An electron and a repulsive charge in a magic-angle cone: hypervirial bounds

In effective atomic units, H = −½∇² + 1/r acts in the 3D continuum region r < 10, cos θ > 1/√3, with ψ = 0 at r = 10 and ψ = 0 on the cone. Use moments of the density to locate E, the lowest level with the angular factor 3cos²θ − 1, and its force on the wall at r = R = 10, meaning −∂E/∂R at fixed potential. Levels are counted within that sector.

Bounds, including intermediate ones, are rounded outwards (lower ones down, upper ones up), and the e at which the search starts is rounded down. Gaps come from the printed numbers.

With r = 10x and e = 200E, u = r × (radial function) obeys −u″ + Qu = eu, where Q = 6/x² + 20/x. Let ∫u² dx = 1 and w = u′(1)². For g(0) = 0, the commutator with g∂ + ∂g gives ⟨Dg⟩ = g(1)w, where Dg = ½g‴ + 2(e − Q)g′ − Q′g. So
  g = x: w = 2e − 20⟨1/x⟩
  g = x²: w = 4e⟨x⟩ − 12⟨1/x⟩ − 60
  g = x³: w = 6e⟨x²⟩ − 21 − 100⟨x⟩
  g = x⁴: w = 8e⟨x³⟩ − 24⟨x⟩ − 140⟨x²⟩
  g = x⁵: w = 10e⟨x⁴⟩ − 18⟨x²⟩ − 180⟨x³⟩
  g = x⁶: w = 12e⟨x⁵⟩ − 220⟨x⁴⟩
  g = x⁷: w = 14e⟨x⁶⟩ + 33⟨x⁴⟩ − 260⟨x⁵⟩
  g = x⁸: w = 16e⟨x⁷⟩ + 84⟨x⁵⟩ − 300⟨x⁶⟩
If Dg > 0 inside and g(1) ≤ 0, the two sides have opposite signs, so no level has that e. Dg is linear in e, so checking two energies excludes all between. The windows below are placed knowing the levels, from local-energy bounds.

Since 1/r ≥ 0.1, and the lowest level without it is at least 0.166, E ≥ 0.2660. The search therefore starts at e = 53.

g = 12x − 90x² + 279x³ − 421x⁴ + 303x⁵ − 83x⁶ has g(1) = 0 and
  x·Dg = e(24x − 360x² + 1674x³ − 3368x⁴ + 3030x⁵ − 996x⁶) + 840 − 459x − 17796x² + 53486x³ − 54540x⁴ + 18260x⁵.
At e = 53 that is 840 + 813x − 36876x² + 142208x³ − 233044x⁴ + 178850x⁵ − 52788x⁶, which stays above 1.6 on 0 < x < 1, coming closest near x = 0.47.
At e = 58 that is 840 + 933x − 38676x² + 150578x³ − 249884x⁴ + 194000x⁵ − 57768x⁶, which stays above 0.37 on 0 < x < 1, coming closest near x = 0.75.
This excludes 53 ≤ e ≤ 58.

g = 3x − 5x² − 55x³ + 272x⁴ − 483x⁵ + 375x⁶ − 107x⁷ has g(1) = 0 and
  x·Dg = e(6x − 20x² − 330x³ + 2176x⁴ − 4830x⁵ + 4500x⁶ − 1498x⁷) + 1455x − 1028x² − 29386x³ + 86940x⁴ − 86031x⁵ + 27820x⁶.
At e = 58 that is 1803x − 2188x² − 48526x³ + 213148x⁴ − 366171x⁵ + 288820x⁶ − 86884x⁷, which stays above 1.9x on 0 < x < 1, coming closest near x = 1.
At e = 59 that is 1809x − 2208x² − 48856x³ + 215324x⁴ − 371001x⁵ + 293320x⁶ − 88382x⁷, which stays above 0.38x on 0 < x < 1, coming closest near x = 0.75.
This excludes 58 ≤ e ≤ 59.

g = 19x − 234x² + 1240x³ − 3582x⁴ + 5986x⁵ − 5745x⁶ + 2931x⁷ − 615x⁸ has g(1) = 0 and
  x·Dg = e(38x − 936x² + 7440x³ − 28656x⁴ + 59860x⁵ − 68940x⁶ + 41034x⁷ − 9840x⁸) + 2428 − 12000x − 38032x² + 393732x³ − 1077480x⁴ + 1360623x⁵ − 813720x⁶ + 184500x⁷.
At e = 79 that is 2428 − 8998x − 111976x² + 981492x³ − 3341304x⁴ + 6089563x⁵ − 6259980x⁶ + 3426186x⁷ − 777360x⁸, which stays above 0.47 on 0 < x < 1, coming closest near x = 0.59.
At e = 91 that is 2428 − 8542x − 123208x² + 1070772x³ − 3685176x⁴ + 6807883x⁵ − 7087260x⁶ + 3918594x⁷ − 895440x⁸, which stays above 1.5 on 0 < x < 1, coming closest near x = 0.35.
This excludes 79 ≤ e ≤ 91.

Local-energy bounds show that the lowest level is the only one between e = 59 and 79, with the next Δ ≈ 57.5 higher. For each degree of g, linear programs extend chains of excluded windows inwards from those two values until the steps become small, each aimed part of the way to the known level and checked exactly. On what is left, any g with g(1) = 1 puts w between the extremes of Dg.
degree | new windows | e ≥ | e ≤ | gap/Δ | w ≥ | w ≤ | seconds
4 | 0 | 59 | 79 | 0.35 | 85 | 126 | 0.06
6 | 0 | 59 | 79 | 0.35 | 88 | 126 | 0.08
8 | 10 | 60.6 | 67.6 | 0.12 | 91 | 105 | 0.3
10 | 12 | 64.1 | 65.8 | 0.030 | 98.0 | 100.9 | 0.4
12 | 14 | 64.615 | 64.698 | 0.0014 | 98.79 | 98.95 | 0.6
14 | 12 | 64.6611 | 64.6652 | 7.1e-5 | 98.8796 | 98.8867 | 0.6
The best of these give 0.323305 ≤ E ≤ 0.323326, and the force w/(2R³) = w/2000 lies between 0.0494398 and 0.0494434.

The eigenfunction has e ≈ 64.66, ⟨1/x⟩ ≈ 1.522, ⟨x⟩ ≈ 0.6849 and ⟨x²⟩ ≈ 0.4855 (uncertified), so the first relation reads w ≈ 129.32 − 30.44 ≈ 98.9.